A waveguide of width 4 with two bulges

x | 0 | 1 | 7 | 13 | 15 | 17 | 20
ceiling | 4 | 7 | 8 | 5 | 6 | 5 | 4
floor | 0 | 0 | 0 | 0 | 0 | 0 | 0

Two hard walls run straight between these heights, and level beyond them. Bound the eigenvalues λₙ of −∇² below the continuum.

Bounds are rounded outwards (lower ones down, upper ones up), and all levels with the potential V are rounded down. Gaps and percentages come from the printed numbers.

The continuum's edge is π²/16 = 0.6168503. A cross-section of width w costs at least V = π²/w², so the lowest level of −f″ + Vf is a lower bound. Trial states f(x) times the local transverse ground state instead see W = V + (π²(a² + ab + b²)/3 + (a − b)²/4)/w², where a and b are the floor's and ceiling's slopes. So every level of −f″ + Wf is an upper bound (Born–Huang).

x | w | a, b | Ww²
0 to 1 | 4 to 7 | 0, 3 | 4π² + 9/4 = 41.73
1 to 7 | 7 to 8 | 0, 1/6 | 109π²/108 + 1/144 = 9.968
7 to 13 | 8 to 5 | 0, −1/2 | 13π²/12 + 1/16 = 10.75
13 to 15 | 5 to 6 | 0, 1/2 | 13π²/12 + 1/16 = 10.75
15 to 17 | 6 to 5 | 0, −1/2 | 13π²/12 + 1/16 = 10.75
17 to 20 | 5 to 4 | 0, −1/3 | 28π²/27 + 1/36 = 10.26

At the energy edge − κ², the solution that decays on the left starts with f′/f = κ. By Sturm, a level lies lower exactly if f has a node or ends with f′/f < −κ. In unit steps, integrate with each step's least V at κ = 0.64, and with its largest W at κ = 0.6. The integration carries unrounded values.

to x | w there | least V | f′/f | largest W | f′/f
1 | 7 | 0.201 | 0.386 | 2.608 | 1.472
2 | 43/6 | 0.192 | 0.267 | 0.203 | 0.567
3 | 22/3 | 0.184 | 0.192 | 0.194 | 0.319
4 | 15/2 | 0.175 | 0.134 | 0.185 | 0.185
5 | 23/3 | 0.168 | 0.083 | 0.177 | 0.087
6 | 47/6 | 0.161 | 0.033 | 0.170 | −0.003
7 | 8 | 0.154 | −0.021 | 0.162 | −0.101
8 | 15/2 | 0.154 | −0.076 | 0.191 | −0.187
9 | 7 | 0.175 | −0.117 | 0.219 | −0.278
10 | 13/2 | 0.201 | −0.140 | 0.255 | −0.388
11 | 6 | 0.234 | −0.132 | 0.299 | −0.561
12 | 11/2 | 0.274 | −0.076 | 0.356 | −1.018
13 | 5 | 0.326 | 0.042 | 0.430 | −23.1
14 | 11/2 | 0.326 | 0.150 | 0.430 | node
15 | 6 | 0.274 | 0.188 | 0.356 | –
16 | 11/2 | 0.274 | 0.214 | 0.356 | –
17 | 5 | 0.326 | 0.272 | 0.430 | –
18 | 14/3 | 0.395 | 0.357 | 0.471 | –
19 | 13/3 | 0.453 | 0.440 | 0.547 | –
20 | 4 | 0.526 | 0.521 | 0.641 | –

The first ends above −0.64 with no node, so no level is below 0.2072. The second has a node, so λ₁ ≤ 0.2569. These and finer steps give these levels, where with V only the first is a bound:

step | levels with V | with W
1 | 0.2145, 0.3314, 0.4227, 0.5517 | 0.2529, 0.4176, 0.5224
1/4 | 0.2213, 0.3471, 0.4403, 0.5696 | 0.2428, 0.3957, 0.4965
1/32 | 0.2236, 0.3522, 0.4462, 0.5755 | 0.2403, 0.3898, 0.4897

Cutting off a lead 1.5 widths down with a Robin wall of coefficient κ leaves a tail that costs at least its threshold minus κ². So λₙ is at least the smaller of that and the cut region's n-th level, which finite elements bound by Lehmann–Goerisch. The same functions, with tails that decay at the rate κ, give upper bounds. Binding is the edge minus the upper bound.

n | κ | lower | upper | binding/edge | gap/binding
1 | 0.6172 | 0.235770 | 0.235772 | 61.8% | 0.00052%
2 | 0.4901 | 0.376538 | 0.376545 | 39.0% | 0.0029%
3 | 0.38 | 0.472346 | 0.472356 | 23.4% | 0.0069%
4 | 0.1361 | 0.598261 | 0.598312 | 3.01% | 0.28%

Neumann cuts at x = 0 and 20 leave level 5 at or above 0.7109, so exactly four levels lie below the edge. Of the binding energies of the first four, in steps of 1/32, V gives 103%, 110%, 118% and 223%, and W gives 99%, 94%, 88% and nothing.